Quantum bond vibrations in calicene, C₈H₆

In a Su–Schrieffer–Heeger model without Coulomb terms, 8 π electrons in all, each of spin ½, move on 8 carbon atoms, bonded along 1–2–3–4–5–6–7–8–4, 1–3. The one-electron matrix h has −t on each of the 9 bonds, and each t is the coordinate of its own untruncated oscillator, with the potential (t − 1)²/κ and the quantum ω. In units of an unstrained bond's hopping, κ = 1 and ω = 0.1. Enclose the ground energy E, counted from the free oscillators' zero-point energy.

Bounds are rounded outwards (lower ones down, upper ones up), and both terms of a bond's energy are rounded so as to lower it. The tables' gaps come from the printed numbers.

At t = 1, det(x + h) = (x + 1)(x² + x − 1)(x⁵ − 2x⁴ − 5x³ + 9x² + 4x − 5). The occupied Hückel levels are −2.359, −1.816, −0.677, −0.618, which before rounding give −10.939. A Lewis structure that doubles 1–2, 3–4, 5–6, 7–8, at t = 2, gives E ≤ −4·3 = −12.

At any geometry the electrons' energy is at least −tr|X|, with X = h − μ, and tr|X| ≤ tr(A + XA⁻¹X)/2 for every matrix A > 0. That is quadratic in the t's, so H lies above a set of softened harmonic oscillators. For μ = 0 and a diagonal A, each atom adds −A/2. A bond gains −ct², with c the mean of 1/A on its two atoms, and its ground energy is −c/(1 − κc) + (ω/2)(√(1 − κc) − 1).
A = 2.5, as in McClelland's bound, gives E ≥ −8·1.25 − 9(0.6667 + 0.0113) = −16.102. Better, take A = 2.4 on the six atoms with two bonds and 2.8 on the two atoms with three bonds:
four bonds of type 2–2: c = 5/12, 1 − κc = 7/12, energy −0.7143 − 0.0119
four bonds of type 2–3: c = 65/168, 1 − κc = 103/168, energy −0.6311 − 0.0109
one bond of type 3–3: c = 5/14, 1 − κc = 9/14, energy −0.5556 − 0.01
So E ≥ −(6·2.4 + 2·2.8)/2 − 4·0.7262 − 4·0.642 − 1·0.5656 = −16.0384.

From above, relaxing the bonds to t = 1 + κp, with p the bond order, moves the levels to −3.73, −3.00, −1.09, −1.03, at an elastic cost of 3.393. From the unrounded levels, that determinant gives E ≤ −14.326, and mixing in states with one phonon and one electron–hole pair gives E ≤ −14.359 (30 ms). The unrounded levels' HOMO–LUMO gap goes from 1.489 to 2.431. The tables give upper minus lower bound relative to the upper bound's gain over Hückel, here 3.420. The choice A = |X|, with μ at the Fermi level, makes the inequality exact at one geometry. At the relaxed one its diagonal is 2.13, 2.13, 2.40, 2.43, 2.13, 2.18, 2.18, 2.13. The first two rows are worked above, and each later bound is a separate certificate with a full matrix A.
A | E ≥ | gap
a number | −16.102 | 51%
by number of bonds | −16.0384 | 49%
|X| with every t ≈ 1.61 | −14.541 | 5.3%
|X| at the relaxed geometry | −14.476 | 3.4%
optimized (70 ms) | −14.475 | 3.4%

At the relaxed geometry the comparison potential touches the true one and is convex, so for classical nuclei that geometry is the global minimum (to 10⁻⁶ in energy). The optimized A leaves frequencies of 0.58, 0.60, 0.61, 0.64, 0.66, 0.71, 0.73, 0.77, 0.79 times ω. Against the determinant it loses 0.149, 1.0% of that in the potential's minimum and 99.0% in zero-point energy, while the phonon admixture gains 0.033. Uncertified:
bonds | Hückel p | relaxed t | mean t in the lower bound
1–2 | 0.72 | 1.73 | 1.72
1–3, 2–3 | 0.58 | 1.58 | 1.57
3–4 | 0.44 | 1.43 | 1.43
4–5, 4–8 | 0.57 | 1.57 | 1.56
5–6, 7–8 | 0.69 | 1.71 | 1.70
6–7 | 0.61 | 1.59 | 1.58

one change | range of relaxed t | E ≥, relaxed A | E ≥, optimized A | E ≤ | gap
ω = 0.03 | as above | −14.372 | −14.372 | −14.336 | 1.1%
ω = 0.3 | as above | −14.775 | −14.761 | −14.418 | 9.9%
ω = 0.5 | as above | −15.073 | −15.038 | −14.470 | 16%
ω = 1 | as above | −15.818 | −15.694 | −14.579 | 31%
κ = 0.1 | 1.04 to 1.07 | −11.297 | −11.297 | −11.282 | 4.4%
κ = 0.2 | 1.09 to 1.14 | −11.653 | −11.653 | −11.624 | 4.2%
κ = 0.3 | 1.13 to 1.22 | −12.008 | −12.008 | −11.967 | 4.0%
κ = 1.2 | 1.52 to 1.88 | −15.178 | −15.176 | −15.042 | 3.3%
κ = 1.5 | 1.64 to 2.10 | −16.230 | −16.226 | −16.066 | 3.1%